Ising model on the oblique lattice, with J₁, J₂, J₃ and J₄

The infinite oblique lattice consists of the integer points (x, y), with metric R² = 3x² + 2xy + 4y². Each site has a spin σ = ±1, and H = Σ J σᵢσⱼ, counting each pair once, with couplings labelled by symmetry class.

class | R² | example | pairs per site
1 | 3 | (0,0) to (1,0) | 1
2 | 4 | (0,0) to (0,1) | 1
3 | 5 | (1,0) to (0,1) | 1
4 | 9 | (0,0) to (1,1) | 1

Bound the ground-state energy per site, E₀, for (J₁, J₂, J₃, J₄) = (4, 1, −3, 4), (−5, −2, 4, −3) and (4, 3, 2, 2).

With spatial averages C = ⟨σᵢσⱼ⟩, the energy per site is E = J₁C₁ + J₂C₂ + J₃C₃ + J₄C₄. An inequality that holds in every state of a small cluster can be averaged over all the cluster's symmetry images. That makes it a linear constraint on these moments in any configuration, periodic or not. Below, a, b, c, … are the values on a cluster's sites, in order, and brackets give the classes of their pairs. Each step adds a constraint that the last optimum violates, and minimizes E again. The steps were picked from a wider search, with the final certificate known.

For (4, 1, −3, 4), E = 4C₁ + C₂ − 3C₃ + 4C₄. Term by term, E ≥ −12 at the moments (C₁, C₂, C₃, C₄) = (−1, −1, 1, −1).
On the triangle a (0,0), b (1,0), c (1,1) [ab in class 1; bc in 2; ac in 4], ⟨(a+b+c)²⟩ = 3 + 2C₁ + 2C₂ + 2C₄ ≥ 1, as the sum is odd, so L₁ = 1 + C₁ + C₂ + C₄ ≥ 0. It was −2 at the last optimum; now linear programming gives E ≥ −10 at (−1, 1, 1, −1).
On the triangle a (0,0), b (1,0), c (0,1) [ab in 1; ac in 2; bc in 3], (a+b−c)² ≥ 1 gives L₂ = 1 + C₁ − C₂ − C₃ ≥ 0. It was −2; now E ≥ −7 at (0, 0, 1, −1).
The certificate is E + 7 = (5/2)L₁ + (3/2)L₂ + (3/2)(1 − C₃) + (3/2)(1 + C₄), in which no term is negative. From above, a search of periodic cells suggests σ = −1 only where x + y ≡ 0, 1 mod 4 (4-site cell). Per cell 2 of 4, 2 of 4, 0 of 4 and 4 of 4 pairs are antiparallel, which matches the optimum, so E₀ = −7.
Relative to the ordering energy (a uniformly random configuration’s energy minus this one’s), 7, the gap went 71%, 43%, 0, and dropping one constraint reopens it to 71% (L₁) or 43% (L₂). For general couplings the multipliers are (J₁ + J₂)/2 on L₁, (J₁ − J₂)/2 on L₂, (J₂ − J₁ − 2J₃)/2 on (1 − C₃) and (2J₄ − J₁ − J₂)/2 on (1 + C₄). Varying J₄ alone, the proof holds for J₄ ≥ 5/2. Below 5/2 the structure is beaten by σ = −1 only where x + y ≡ 0 mod 2 (2-site cell), with moments (−1, −1, 1, 1).

For (−5, −2, 4, −3), E = −5C₁ − 2C₂ + 4C₃ − 3C₄. With L₁ and L₂, E ≥ −14 at (1, 1, −1, 1).
On the sites of L₂, (b+c−a)² ≥ 1 gives L₃ = 1 − C₁ − C₂ + C₃ ≥ 0. It was −2; now E ≥ −10 at (1, −1, −1, 1).
On the sites of L₁, (b+c−a)² ≥ 1 gives L₄ = 1 − C₁ + C₂ − C₄ ≥ 0. It was −2; now E ≥ −7 at (0, 0, −1, 1).
The certificate is E + 7 = (7/2)L₃ + (3/2)L₄ + (1/2)(1 + C₃) + (3/2)(1 − C₄). Take σ = −1 only where x − y ≡ 0, 1 mod 4 (4-site cell). Per cell 2 of 4, 2 of 4, 4 of 4 and 0 of 4 pairs are antiparallel, which matches the optimum, so E₀ = −7.
Relative to the ordering energy, 7, the gap went 100%, 43%, 0, and dropping one constraint reopens it to 100% (L₃) or 43% (L₄). For general couplings the multipliers are (−J₁ − J₂)/2 on L₃, (J₂ − J₁)/2 on L₄, (J₁ + J₂ + 2J₃)/2 on (1 + C₃) and (J₁ − J₂ − 2J₄)/2 on (1 − C₄). Varying J₂ alone, the proof holds for −3 ≤ J₂ ≤ 1. Below −3 the structure is beaten by σ = +1 everywhere, with moments (1, 1, 1, 1). Above 1 it is beaten by σ = −1 only where y ≡ 0 mod 2 (2-site cell), with moments (1, −1, −1, −1).

For (4, 3, 2, 2), E = 4C₁ + 3C₂ + 2C₃ + 2C₄. With L₁ to L₄, E ≥ −7 at (−1, −1, −1, 1).
On the sites of L₂, (a+b+c)² ≥ 1 gives L₅ = 1 + C₁ + C₂ + C₃ ≥ 0. It was −2; now E ≥ −5 at (−1, 1, −1, −1).
The certificate is E + 5 = 2L₁ + L₅ + (1 + C₁) + (1 + C₃). Take σ = −1 only where x ≡ 0 mod 2 (2-site cell). Per cell 2 of 2, 0 of 2, 2 of 2 and 2 of 2 pairs are antiparallel, which matches the optimum, so E₀ = −5.
Relative to the ordering energy, 5, the gap went 40%, 0, and dropping one constraint reopens it to 40% (L₁) or 40% (L₅). As C₂ = 1 + L₅ − (1 + C₁) − (1 + C₃), and C₂ ≤ 1 always, any configuration within ε of E₀ has 1 − ε ≤ C₂ ≤ 1.

The searches whose results were kept took 0.3 s.